Whole electrons as constraints: NS⁺ as its bond stretches, (10e, 8o)

The bond length is set to r = 1.43, 2.9, 3.6 and 4.6 Å. At each point H is the Coulomb Hamiltonian of 10 electrons in the 8 active orbitals of a ¹A₁ CASSCF/cc-pVDZ solution, with 6 inner orbitals (4 a₁, 1 b₁, 1 b₂) kept full. This finite model is defined by its integrals in double precision, and its lower bounds say nothing about the continuum.

The active orbitals are rotated to diagonalize their Löwdin population on one side of the bond, A (N), assigned to A if that exceeds ½, and made natural within each side. At 4.6 Å, A has orbitals 1, 2, 3 and 4 of these (C2v labels):
1 (a₁): N 2sσ
2 (b₁): N 2pπ
3 (b₂): N 2pπ
4 (a₁): N 2pσ
5 (a₁): S 3sσ
6 (a₁): S 3pσ
7 (b₁): S 3pπ
8 (b₂): S 3pπ

E(r) is H's lowest singlet eigenvalue, in millihartree (mEh) from −451.738 hartree, and the stretching energy is E(4.6 Å) − E(1.43 Å). Do the density-matrix lower bounds share out fractions of an electron, and what does it buy to forbid that?

Energy bounds are rounded outwards (lower ones down, upper ones up). The gaps and percentages that follow come from the printed numbers.

⟨H⟩ is linear in the one- and two-electron density matrices (the moments), so its minimum under conditions that every state obeys is a lower bound, here certified in interval arithmetic. The minimizing moments are called the optimum. With annihilators a, occupations n = a†a and their total N, ⟨B†B⟩ ≥ 0 for any linear combination B of monomials aa (D), a†a† (Q) or a†a (G). For aaa (T1) or a†aa (T2), the three-electron terms cancel in ⟨B†B + BB†⟩ ≥ 0. The moments are spin-invariant, and obey the sum rules ⟨X(N − 10)⟩ = ⟨XS_z⟩ = 0 for X = 1 or a†a.

A count K, meaning a sum of occupations with integer coefficients, has integer eigenvalues, so ⟨(K − j)(K − j − 1)⟩ ≥ 0 for every whole j. This cut is linear in the moments. It says that if ⟨K⟩ has the fractional part f, then K's variance is at least f(1 − f), where G only asks for 0.

Full CI gives a numerically exact trial state Ψ, and a stretching energy of 190.907 mEh. Each lower bound below is followed by its gap to the trial energy, as a share of that. N_A counts the active electrons on A, and is listed by its mean and variance (rounded and uncertified). A ! marks a variance that no state could have.
r | E ≤ | N_A in Ψ | E ≥ by DQG | its N_A | E ≥ by DQG+T1+T2 | its N_A
1.43 Å | −0.277 | 4.939, 0.748 | −12.97 (6.6%) | 4.938, 0.699 | −1.647 (0.72%) | 4.939, 0.738
2.9 Å | 182.905 | 4.957, 0.053 | 170.05 (6.7%) | 4.840, 0.051 ! | 177.79 (2.7%) | 4.861, 0.044 !
3.6 Å | 188.906 | 4.994, 0.007 | 179.05 (5.2%) | 4.843, 0.008 ! | 181.15 (4.1%) | 4.851, 0.005 !
4.6 Å | 190.630 | 5.000, 0.000 | 177.22 (7.0%) | 4.816, 0.000 ! | 178.34 (6.4%) | 4.824, 0.000 !
So at 4.6 Å, DQG and DQG+T1+T2 share the charge between the sides as no state or mixture of states could.

At 4.6 Å, Ψ has the leading weights |21112111⟩ 1.00 (digits are occupations), and the mean occupations 2.00, 1.00, 1.00, 1.00, 2.00, 1.00, 1.00, 1.00. The DQG optimum has 1.99, 0.91, 0.91, 1.00, 2.00, 1.13, 1.03, 1.03. A search over coefficients 0 and ±1 now adds, one at a time, cuts that are violated by over 0.001 (n with no arrow counts both spins). Each line describes the optimum under the cuts above it, only the first few are shown, and a sum marked ≈ was taken before rounding.

From DQG, where E ≥ 177.22:
K = N_A = n₁ + n₂ + n₃ + n₄ has the mean 1.992 + 0.912 + 0.912 + 1.001 ≈ 4.816 and, from its terms' variances and covariances, the variance 0.016 + 0.084 + 0.084 + 0.011 + 2(−0.004 − 0.004 − 0.007 − 0.078 − 0.002 − 0.002) ≈ 0.000, below 0.816×0.184 = 0.150 (in Ψ, 5.000 and 0.000). Imposing ⟨(K − 4)(K − 5)⟩ ≥ 0 gives E ≥ 190.594, with 99.7% of the gap closed.

From DQG+T1+T2, where E ≥ 178.34:
K = N_A = n₁ + n₂ + n₃ + n₄ has the mean 4.824 and the variance 0.000, below 0.824×0.176 = 0.145 (in Ψ, 5.000 and 0.000). Imposing ⟨(K − 4)(K − 5)⟩ ≥ 0 gives E ≥ 190.625, with 99.96% of the gap closed.

At 2.9 Å, the orbitals are 1 [N 2sσ, a₁], 2 [N 2pπ, b₁], 3 [N 2pπ, b₂], 4 [N 2pσ, a₁], 5 [S 3sσ, a₁], 6 [S 3pσ, a₁], 7 [S 3pπ, b₁] and 8 [S 3pπ, b₂], with the first 4 on A. Ψ has the leading weights |21112111⟩ 0.944, |21102211⟩ 0.042, |21122011⟩ 0.0048, |11112211⟩ 0.0027, and the mean occupations 2.00, 1.00, 1.00, 0.96, 2.00, 1.04, 1.00, 1.00. The DQG optimum has 1.99, 0.98, 0.98, 0.89, 2.00, 1.12, 1.02, 1.02.

From DQG, where E ≥ 170.05:
K = N_A = n₁ + n₂ + n₃ + n₄ has the mean 1.989 + 0.981 + 0.981 + 0.888 ≈ 4.840 and, from its terms' variances and covariances, the variance 0.018 + 0.022 + 0.022 + 0.118 + 2(−0.004 − 0.004 − 0.007 + 0.015 − 0.033 − 0.033) ≈ 0.051, below 0.840×0.160 = 0.134 (in Ψ, 4.957 and 0.053). Imposing ⟨(K − 4)(K − 5)⟩ ≥ 0 gives E ≥ 175.78, with 45% of the gap closed.

From DQG+T1+T2, where E ≥ 177.79:
K = N_A = n₁ + n₂ + n₃ + n₄ has the mean 4.861 and the variance 0.044, below 0.861×0.139 = 0.120 (in Ψ, 4.957 and 0.053). Imposing ⟨(K − 4)(K − 5)⟩ ≥ 0 gives E ≥ 180.940, with 62% of the gap closed.
K = n₆ + n₇ + n₈ has the mean 3.0609 and the variance 0.0557, below 0.0609×0.9391 = 0.0572 (in Ψ, 3.0440 and 0.0525). Imposing ⟨(K − 3)(K − 4)⟩ ≥ 0 gives E ≥ 181.040, with 64% of the gap closed so far.

The lower bounds after a few rounds of such cuts, with the share of each gap that the cut for N_A alone closes, and that all of them close (– if the search found none violated by over 0.001 at the start, or there was no gap):
r | DQG and cuts | N_A alone | all cuts | DQG+T1+T2 and cuts | N_A alone | all cuts
1.43 Å | −12.95 (6.6%) | – | 0.2% | −1.647 (0.72%) | – | –
2.9 Å | 175.78 (3.7%) | 45% (E ≥ 175.78) | 45% | 181.040 (0.98%) | 62% (E ≥ 180.940) | 64%
3.6 Å | 188.088 (0.43%) | 92% (E ≥ 188.088) | 92% | 188.749 (0.082%) | 98% (E ≥ 188.749) | 98%
4.6 Å | 190.594 (0.019%) | 99.7% (E ≥ 190.594) | 99.7% | 190.625 (0.0026%) | 99.96% (E ≥ 190.625) | 99.96%

At 4.6 Å, DQG with cuts (0.5 s, the whole search included) is tighter than DQG+T1+T2 without (2.1 s). In this orbital space the stretching energy is at least 177.22 − (−0.277) = 177.497 mEh by DQG, and at least 190.625 − (−0.277) = 190.902 by DQG+T1+T2 and cuts.